Barta's bound for the XXZ model on a polyhedron of 8 triangles and 6 hexagons

For 18 spins 1/2, H = Σ (−SᵢˣSⱼˣ − SᵢʸSⱼʸ + SᵢᶻSⱼᶻ) over 30 bonds: the path 1–2–…–18, 1–17, 1–18, 2–9, 3–9, 4–16, 5–16, 6–8, 7–14, 8–10, 10–12, 11–18, 13–15, 15–17. Bound the lowest energy E with total Sᶻ = 0, and the step from E to the lowest energy with Sᶻ = 1.

Bounds are rounded outwards (lower ones down, upper ones up) unless marked “about”. Errors and the step's range come from the printed bounds.

Every exchange element is −1/2, though the graph has odd loops, so E ≥ min Hψ/ψ for any ψ > 0 on the 48,620 configurations with 9 spins down. If a counts antiparallel bonds, ψ = 1 has Hψ/ψ = 7.5 − a. As a is at most 22 and averages 30×2×9×9/(18×17) = 270/17, −14.5 ≤ E ≤ −8.382.

Take ψ = tᵃ with t = 1.24. Exchanging an antiparallel bond's spins adds −½t^(the change in a) to the diagonal energy. The worst configuration at each a:
a | configurations | down spins of the worst | Hψ/ψ
22 | 246 | {1,3,6,7,9,11,12,15,16} | −3.5 − ½(5 + 8t⁻¹ + 6t⁻² + 2t⁻³ + t⁻⁴) ≥ −11.913
21 | 864 | {1,2,4,5,7,10,11,13,15} | −3 − ½(2t + 8 + 3t⁻¹ + 5t⁻² + 2t⁻³ + t⁻⁴) ≥ −11.812
20 | 2496 | {1,2,4,5,8,10,11,14,15} | −2.5 − ½(2t + 10 + 6t⁻¹ + 2t⁻²) ≥ −11.810
19 | 4224 | {1,2,3,6,7,11,12,15,16} | −2 − ½(t³ + 5t + 6 + 5t⁻¹ + 2t⁻²) ≥ −11.720
18 | 5880 | {2,3,6,7,11,12,15,16,17} | −1.5 − ½(12t + 6) ≥ −11.940
17 | 7056 | {1,2,4,5,7,10,11,14,16} | −1 − ½(5t² + 4t + 7 + t⁻¹) ≥ −11.228
16 | 7416 | {1,2,4,5,7,10,11,12,14} | −0.5 − ½(2t³ + 4t² + 4t + 6) ≥ −10.962
15 | 6392 | {1,2,3,4,6,7,11,12,13} | −½(6t³ + 3t + 6) ≥ −10.580
14 | 5124 | {2,3,5,9,10,11,13,14,15} | 0.5 − ½(4t⁴ + 4t² + 2 + 2t⁻¹ + 2t⁻²) ≥ −9.761
13 | 3936 | {1…7,12,13} | 1 − ½(8t³ + 2t² + t + 2) ≥ −9.785
12 | 2308 | {1,2,5,6,8,9,10,12,13} | 1.5 − ½(6t³ + 6t²) ≥ −8.833
11 | 1464 | {1…7,13,14} | 2 − ½(8t³ + 2t² + t) ≥ −7.785
10 | 768 | {1,2,3,7,8,9,13,14,15} | 2.5 − ½(4t⁴ + 4t² + 2t) ≥ −6.544
9 | 240 | {2,3,4,5,9…13} | 3 − ½(4t⁴ + 2t³ + 2t² + t) ≥ −5.793
8 | 168 | {2,3,6,7,8,9,13,14,15} | 3.5 − ½(8t⁴) ≥ −5.957
7 | 24 | {1…9} | 4 − ½(3t⁴ + 3t³ + t²) ≥ −3.176
6 | 14 | {2,3,6…12} | 4.5 − ½(6t⁴) ≥ −2.593
So E ≥ −11.940. Raising t worsens the row a = 18, and lowering it a = 22. Numerically, those values of a hold 14% and 9.5% of the true state's weight.

For comparison, H is half the sum of the stars of 3 and 4 bonds around every site, with the minima −(3 + 2)/4 and −(4 + 2)/4, so E ≥ ½(−12×1.25 − 6×1.5) = −12.

The eigenvector certifies −10.57781 ≤ E ≤ −10.57780. Barta's and Rayleigh's bounds, each optimized, with parameters counted after symmetry and errors relative to that upper end:
  tᵃ (1 parameter, 0.1 s): −11.929 (13%) and −10.446 (1.2%)
  a factor per bond (4 parameters, 0.2 s): −11.740 (11%) and −10.467 (1.0%)
  + pairs at distance 2 (8 parameters, 0.2 s): −11.026 (4.2%) and −10.560 (0.17%)
  + all pairs (16 parameters, 0.3 s): −10.848 (2.6%) and −10.5754 (0.023%)
Rayleigh's best t is about 1.419, and at its unrounded value Barta's bound is about −14.1.

With 8 spins down, such functions give [−10.647, −10.3409]. So by them alone the step lies between −10.647 + 10.5754 = −0.0716 and −10.3409 + 10.848 = 0.5071, which doesn't even show its sign. That sector's eigenvector certifies [−10.34771, −10.34770], and the two eigenvectors narrow the difference to [0.23009, 0.23011].